Rydberg blockade on a 20-site fragment of the simple cubic lattice, at detuning Δ = 0

Among 20 atoms, the blockaded pairs are 1–2, 1–3, 1–8, 2–4, 2–9, 3–4, 3–11, 4–12, 5–6, 5–8, 5–13, 6–9, 6–14, 7–8, 7–10, 7–15, 8–9, 8–11, 8–16, 9–12, 9–17, 10–11, 10–18, 11–12, 11–19, 12–20, 13–14, 13–16, 14–17, 15–16, 15–18, 16–17, 16–19, 17–20, 18–19, 19–20. No such pair may be doubly excited. In units of half the Rabi frequency, H = −Σ σˣᵢ − Δk on the allowed configurations, where k counts excited atoms and Δ = 0. Bound the lowest energy E₀.

Bounds, including those on Hψ/ψ, ⟨k⟩ and the cliques' levels, are rounded outwards (lower ones down, upper ones up). Widths come from the printed bounds.

Keeping the blockade only inside the cliques {1,2}, {3,11}, {4,12}, {5,8}, {6,14}, {7,10}, {9,17}, {13,16}, {15,18}, {19,20} enlarges the space, which can only lower the energy. Each clique is then a superatom whose drive grows as √size, with lowest level −√2 > −1.415, so E₀ ≥ −10×1.415 = −14.15.

Off-diagonal elements are ≤ 0, so E₀ ≥ min Hψ/ψ for any ψ > 0 (Barta). The N(k) configurations with k excitations leave at most F(k) atoms free to be excited. Take ψ = 0.71ᵏ. Then Hψ/ψ (last column) is lowest for an excited set that leaves the most free:
k | N | such a set | its free atoms | F | −k/0.71 − 0.71F ≥
0 | 1 | {} | {1…20} | 20 | −14.2
1 | 20 | {1} | {4,5,6,7,9…20} | 16 | −12.77
2 | 154 | {1,4} | {5,6,7,9,10,11,13…20} | 14 | −12.76
3 | 594 | {2,3,12} | {5,6,7,8,10,13…19} | 12 | −12.75
4 | 1251 | {1,4,5,9} | {7,10,11,14,15,16,18,19,20} | 9 | −12.03
5 | 1485 | {1,4,5,9,14} | {7,10,11,15,16,18,19,20} | 8 | −12.73
6 | 1018 | {1,4,5,9,14,20} | {7,10,11,15,16,18} | 6 | −12.72
7 | 421 | {1,4,5,9,11,14,20} | {7,15,16,18} | 4 | −12.7
8 | 112 | {1,4,5,7,9,11,14,16} | {18,20} | 2 | −12.69
9 | 20 | {1,4,5,7,9,11,14,16,18} | {20} | 1 | −13.39
10 | 2 | {1,4,5,7,9,11,14,16,18,20} | {} | 0 | −14.09
So this ψ gives E₀ ≥ −14.20. From above, ψ = 0.6ᵏ weights the rows by N×0.36ᵏ, mostly k = 0 (1.1%), k = 1 (8.1%), k = 2 (22.6%), k = 3 (31.3%), k = 4 (23.8%), k = 5 (10.2%) and k = 6 (2.5%). The unrounded weights give ⟨k⟩ ≥ 3.110, so E₀ ≤ −(2/0.6)⟨k⟩ ≤ −10.36.

Now let ψ be any function of k. Barta gives E₀ ≥ −12.56 if every ratio r(k) = ψ(k+1)/ψ(k) has F(k)r(k) ≤ 12.56 − k/r(k−1). Rounding each down:
  r(0) = 12.56/20 → 0.628
  r(1) = (12.56 − 1/0.628)/16 → 0.6854
  r(2) = (12.56 − 2/0.6854)/14 → 0.6887
  r(3) = (12.56 − 3/0.6887)/12 → 0.6836
  r(4) = (12.56 − 4/0.6836)/9 → 0.7454
  r(5) = (12.56 − 5/0.7454)/8 → 0.7315
  r(6) = (12.56 − 6/0.7315)/6 → 0.7262
  r(7) = (12.56 − 7/0.7262)/4 → 0.7301
  r(8) = (12.56 − 8/0.7301)/2 → 0.8012
  r(9) = (12.56 − 9/0.8012)/1 → 1.3268
and finally 12.56 − 10/1.3268 ≈ 5.0 ≥ 0. This is a tridiagonal eigenproblem with squared off-diagonals (k+1)F(k) = 20, 32, 42, 48, 45, 48, 42, 32, 18, 10. Rayleigh's upper bound replaces F(k) by its mean (k+1)N(k+1)/N(k), giving 20, 2²×154/20 ≈ 30.8, 3²×594/154 ≈ 34.7, 4²×1251/594 ≈ 33.7, 5²×1485/1251 ≈ 29.7, 6²×1018/1485 ≈ 24.7, 7²×421/1018 ≈ 20.3, 8²×112/421 ≈ 17.0, 9²×20/112 ≈ 14.5, 10²×2/20 ≈ 10.0.

Barta's and Rayleigh's bounds, each optimized separately, with parameters counted after symmetry and widths relative to the 10.6455 that driving provably gains:
  ψ(k), from the two tridiagonal eigenvalues (10 parameters): [−12.5583, −10.4110], 20%
  a factor per excited atom (7 parameters): [−14.1422, −10.4631], 35%
  × a function of k (16 parameters): [−12.5118, −10.4830], 19%
  × a factor per free atom (23 parameters, 0.1 s): [−11.1622, −10.6009], 5.3%
  × second-neighbour pair factors (38 parameters, 0.2 s): [−10.9848, −10.6076], 3.5%
  eigenvector (all 5078 configurations): [−10.6456, −10.6455]

Eigenvectors also give E₀ ≥ −9.7917 at Δ = −0.25 and −11.6904 at 0.25. By concavity in Δ, the ground state's ⟨k⟩ lies between 4(10.6455 − 9.7917) = 3.4152 and 4(11.6904 − 10.6455) = 4.1796.